Two electrons in an oblate quantum dot

Two electrons in a trap with frequencies 1, 1 and 1.2 have the relative Hamiltonian H = p² + ¼[x² + y² + 1.44z²] + λ/r on ℝ³, in oscillator units, with λ = 2. E₁ ≤ E₂ ≤ … are its singlet levels that are odd in z, with angular momentum 1 about that axis.

Bounds, including ρ, are rounded outwards (lower ones down, upper ones up). Gaps come from the printed numbers.

At λ = 0, the levels 1.2(i + ½) + (j + 1), with i odd and j = 1, 3, …, begin with 3.8 at (1, 1), 5.8 at (1, 3), 6.2 at (3, 1), 7.8 at (1, 5) and 8.2 at (3, 3). The tangent 2/r ≥ 3/2.68 − r²/2.68³ takes 0.2078 off each squared trap frequency, leaving modes 1.1100 and 0.8901. So E₁ ≥ 4.564 from 1.1194 + 1.5 × 1.1100 + 2 × 0.8901 and E₂ ≥ 6.344 from 1.1194 + 1.5 × 1.1100 + 4 × 0.8901.

Trial functions are rᵏ Y(l, m = 1) exp(−0.275r²), with θ the angle from the z axis and |l| ≤ k ≤ D. H sends rᵏ to [l(l + 1) − k(k + 1)]rᵏ⁻² + λrᵏ⁻¹ + (1.1k + 1.65)rᵏ + (−0.0525 + 0.11 cos²θ)rᵏ⁺², and between l = 2, 4 and 6, cos²θ has diagonal 3/7, 37/77, 27/55 and couplings √(8/147) and √(280/4719).

Levels rise with λ, and if Eₙ₊₁ ≥ ρ, a state with mean η < ρ and variance σ² proves Eₙ ≥ η − σ²/(ρ − η). So start from E₅ ≥ 8.2, and raise λ while the Ritz value of E₄ (D = 28) stays under that.
λ | Ritz values just below η | η − σ²/(ρ − η) | from here on
1 | 4.23, 6.17, 6.57 | 8.1333 − (6.0×10⁻²⁵)/(8.2 − 8.1333) | E₄ ≥ 8.133

At λ = 2, take ρ = 8.133. On the lowest three Ritz vectors, each negative eigenvalue μ of H − ρ against (H − ρ)² gives one of Lehmann's lower bounds ρ + 1/μ, from E₃ down. E₁'s gap is relative to its Coulomb shift 0.855.
D | functions | E₃ | E₂ | E₁ | σ² for E₁ | gap | time
4 | 4 | [6.912, 6.963] | [6.500, 6.597] | [4.65448, 4.65524] | 0.0025 | 0.089% | 7 ms
6 | 9 | [6.9366, 6.9381] | [6.5273, 6.5308] | [4.6546176, 4.6546245] | 2.4×10⁻⁵ | 0.00081% | 8 ms
8 | 16 | [6.937627, 6.937645] | [6.529424, 6.529476] | [4.654620503, 4.654620548] | 1.5×10⁻⁷ | 5.3×10⁻⁶% | 10 ms
For E₁ alone, ρ = 6.344 would have served too. E₁'s trial state has weights 0.9896, 0.0103 in l = 2, 4, and under 0.0001 in each other l.